The quadrupole moment Θ_zz of HNP⁺ from density matrices under an energy cap

HNP⁺ is linear, in the order H–N–P along z. It has N–H = 1.02 Å and N–P = 1.47 Å. Ĥ is the Coulomb Hamiltonian of 10 electrons (12 more are frozen) in 9 orbitals: 5σ² 6σ² 7σ² 2π⁴ of Hartree–Fock (RHF) in cc-pVDZ, and the 4 virtual combinations closest to the STO-3G space. Its rounded integrals define a finite-basis problem, not the continuum one. Energies are in mEh, with totals counted from E(RHF) = −395.465 Eh. The Fock levels are 5σ −1470 (64% on N), 6σ −1096 (55% on N), 7σ −832 (82% on P), 2π −754 (69% on N), 3π −134 (69% on P), 8σ 157 and 9σ 456 (36% on N). Percentages are uncertified weights of orbitals on atoms and, below, of vectors in excitations i → a of the RHF determinant (only the largest are listed).

ψ is the lowest of 1436 ¹A₁ states (in C₂v), and A is the quadrupole moment Θ_zz, ½Σq(3z² − r²) over all charges q, about the centre of nuclear charge (in ea₀²). Operators are projected on these states. Enclose ⟨A⟩ in ψ by semidefinite programs over the 570 elements of the one- and two-electron density matrices, given the electron number N, the spin S and an upper bound U on the energy. Bounds are rounded outwards. Widths are taken from the printed bounds; other table entries, intermediate steps and diagnostics use unrounded values.

The one-electron matrix of A has the rounded eigenvalues −15.46, −5.47, −4.76, −2.64 (×2), −1.09, 0.1 (×2), 0.68, and the nuclei and frozen electrons add 33.81. Filling the unrounded ones from either end with 5 pairs gives A₋ = −28.2 ≤ A ≤ A₊ = 28.2. Shell by shell, RHF gives 33.805 (nuclei and frozen electrons) − 2×2.077 (5σ) − 2×5.728 (6σ) − 2×3.879 (7σ) − 4×1.111 (2π) ≈ 5.99. Every state has ⟨O†O⟩ ≥ 0 for O ~ aa (D), a†a† (Q) and a†a (G), and ⟨O†O + OO†⟩ ≥ 0 for aaa (T1) and a†aa (T2). For O ~ a†a that keep its spin and spatial symmetry, the eigenstate ψ also obeys 12 Brillouin equations ⟨[Ĥ, O]⟩ = 0 (B) and, being the lowest, stability, ⟨[O†, [Ĥ, O]]⟩ ≥ 0 (St). So ⟨A⟩ lies between the extremes of A over all density matrices that pass these tests and have ⟨Ĥ⟩ ≤ U; no gap is needed. With U = −132.14, from full CI, verified dual solutions give these intervals, whose widths are in units of 0.122, the distance from RHF's 5.992 to the uncertified true 6.114:
conditions | largest block | seconds | energy ≥ | ⟨A⟩ | width
D and occupations ≤ 2 | 21 | 0.73 | −5109 | [−27.1, 28.2] | 450
DQ | 21 | 0.78 | −1184 | [−14.5, 17.4] | 260
DQG | 33 | 2.4 | −155 | [3.6, 8.4] | 39
DQG + B | 33 | 1.7 | −155 | [5.2, 6.7] | 12
DQG + T1 + T2 | 245 | 93 | −133.2 | [5.5, 6.7] | 9.8
DQG + T1 + T2 + B | 245 | 88 | −133.2 | [5.98, 6.25] | 2.2

B removes 69% of the DQG width. It cannot raise the energy bound, since the relaxed set is closed under orbital rotations. T1 and T2 take the distance from that bound to U from 22.86 to 1.06, for which a square-root law predicts a width of 4.8×√(1.06/22.86) ≈ 1.0; it is 1.2. Keeping occupations between 0 and 2, DQG + B gives [5.1, 6.8] without D, [4.5, 7.3] without Q and [−11.9, 14.4] without G.

On states of this N and S, with the squares O†O sorted by O's spin, the DQG certificates read, with rounded multipliers, A − 3.6 ⪰ 0.0548(U − Ĥ) + squares, whose mean in ψ includes 58% from singlet G, 19% from singlet Q and 15% from triplet G; and 8.4 − A ⪰ 0.0503(U − Ĥ) + squares, whose mean in ψ includes 52% from singlet G, 22% from triplet G and 15% from singlet Q. DQG's extreme one-electron density matrices (uncertified) differ most in:
element | of A | at the minimum | in ψ | at the maximum
6σ–8σ | 4.07 | −0.137 | −0.001 | 0.137
7σ–9σ | 2.55 | −0.085 | 0.016 | 0.117
2π–3π | 1.36 | −0.040 | 0.032 | 0.111
6σ–9σ | 1.57 | −0.062 | −0.001 | 0.044
The minimum has |⟨[Ĥ, O]⟩| = 300 for the rotation of 6σ into 8σ, and a violated doublet T2 condition, led by a†(2π) a(2π) a(3π). The maximum has |⟨[Ĥ, O]⟩| = 290 for the rotation of 6σ into 8σ, and a violated doublet T2 condition, led by a†(2π) a(2π) a(3π).

Looser caps give these intervals, beside the extremes over genuine states under the same cap:
cap U | all ¹A₁ states (uncertified) | DQG | DQG + B | DQG + B + St
none | – | [−28.2, 28.2] | [−23.7, 21.8] | [−18.6, 19.5]
0 (RHF) | [0.1, 11.6] | [−0.5, 12.0] | [3.1, 8.0] | [3.1, 8.0]
−119.6 (CISD) | [4.3, 7.9] | [3.0, 9.0] | [5.0, 6.9] | [5.0, 6.9]
−132.14 (full CI) | [6.086, 6.142] | [3.6, 8.4] | [5.2, 6.7] | [5.2, 6.7]

Under the RHF and CISD caps, DQG + B gives a narrower interval than perfect knowledge of which density matrices belong to states would. With no cap, B and St leave 68% of DQG's interval, and B alone 81%. Every interval contains the RHF value, 5.992, so the direction of the correlation shift is not decided. ⟨A⟩ is positive, as DQG is the first to prove.